Is there a gap in a qutrit chain with the move 00 ↔ 12 ↔ 21?

Each site of an infinite chain has the states |0⟩, |1⟩, |2⟩, and H = Σhᵢ, where hᵢ acts on 2 consecutive sites as P₁ + 2P₂, with orthogonal projectors on
P₁: 2|00⟩ − 3|12⟩ + |21⟩
P₂: the span of |11⟩, |20⟩
Bound Δ, the infimum of the positive spectrum over all finite defects and domain walls between zero-energy states.

All bounds are rounded outwards (lower ones down, upper ones up). The percentage width comes from the printed bounds.

The moves conserve the count N(1) − N(2). Up to period 3, the repeating patterns on which no term acts are 2 and 01.

Upper bounds. H maps a finite defect in such patterns only to other shapes and positions of it, and any positive level among these is at least Δ (z is the Bloch phase per step, tried at ±1). A search of hundreds of defects for low levels gave these examples:
- …222 1 222… and …222 00 222… form a closed class, which travels in steps of 1. On it 14H = [[10−3z−3z⁻¹,2−6z⁻¹], [2−6z,32]]. At z = 1 the lowest level is (9 − √53)/7 ≤ 0.2457.
- …0101 2 1010…, …1010 0 0101…, …1010 21 1010… and …0101 12 0101… form a closed class, which travels in steps of 2. On it 14H = [[10,−6+2z⁻¹,−3,−3], [−6+2z,8,2,−6z], [−3,2,29,0], [−3,−6z⁻¹,0,65]]. At z = −1 the lowest level is at most 0.05920, a root of 196x⁴ − 1568x³ + 3535x² − 2366x + 128.
- …0101 11 222… reaches more than 1000 shapes. Keeping 3, 10, 40, 200, 1000 of them, always adding the narrowest neighbour (widths up to 3, 4, 5, 7, 9), and minimizing ⟨H²⟩/⟨H⟩, which ignores zero modes, gives Δ ≤ 2.21, 0.0537, 0.0317, 0.0291, 0.0291.

On 3 sites, h₁+h₂ splits the strings on which it acts into connected classes:
000 012 021 120 210: [[8,−6,2,−6,2], [−6,9,−3,0,0], [2,−3,1,0,0], [−6,0,0,37,−3], [2,0,0,−3,1]]/14, characteristic polynomial x²(49x³ − 196x² + 178x − 27), eigenvalues 0 (×2), 0.189, 1.06, 2.75
001 100 112 121 211: [[4,0,0,−6,2], [0,4,−6,2,0], [0,−6,37,−3,0], [−6,2,−3,10,−3], [2,0,0,−3,29]]/14, characteristic polynomial x(196x⁴ − 1176x³ + 2259x² − 1476x + 224), eigenvalues 0, 0.215, 0.911, 2.13, 2.75
002 122 200 212 221: [[4,−6,0,2,0], [−6,9,0,−3,0], [0,0,32,−6,2], [2,−3,−6,10,−3], [0,0,2,−3,1]]/14, characteristic polynomial x²(196x³ − 784x² + 859x − 262), eigenvalues 0 (×2), 0.519, 1.07, 2.41
011 (and 5 more with this spectrum): 2
111: 4

Lower bounds. Let εₘ be the least nonzero level of m consecutive terms with open ends. Terms more than 1 apart commute, so their products are ≥ 0, and ‖h‖ ≤ 2. Squaring the block and adding its translates, as Knabe did, then gives Δ ≥ (mεₘ − 2)/(m − 1), which no length below makes positive. More flexibly, a semidefinite program makes Σᵢⱼhᵢhⱼ/(m − |i − j|) − γΣhᵢ/m + Y⊗1 − 1⊗Y ≥ 0 on the block, where Y acts on the excited states of m − 1 terms, within each class of strings that they connect. Over all translates Y cancels and only distant products are missing, so H² ≥ γH and Δ ≥ γ.
m | largest matrix | εₘ ≥ | in the class of | unknowns in Y | γ | seconds
2 | 5 | 0.1892 | 000 | 3 | fails (≈ −0.57) | 0.02
3 | 15 | 0.0228 | 0000 | 29 | fails (≈ −0.20) | 0.05
4 | 29 | 0.0227 | 00001 | 245 | fails (≈ −0.0048) | 0.2
5 | 87 | 0.0229 | 000000 | 1751 | 0.0170 | 4
6 | 181 | 0.0229 | 0000101 | – | not run | 0.3

What mattered at m = 5. Each version of that inequality is limited by a worst block state (uncertified), whose products at distance 0, 1, … add up to about the best γ, in units of its energy. With Y = 0 it has 29, 47, 24, <1, ≈0% of its energy on successive terms, whereas Y forces equal shares.
version | % of its energy in the leading parts of h | products by distance | γ
Y = 0 | P₁: 69, P₂: 31 | 1.307, −1.627, 0.038, 0.001, ≈0 | none
no products beyond distance 1 | P₁: 70, P₂: 30 | 1.295, −1.607 | none
full | P₁: 80, P₂: 20 | 1.2005, −1.3118, 0.1211, 0.0063, 0.0009 | 0.0170

So 0.0170 ≤ Δ ≤ 0.0291, a width of 42% of the upper bound.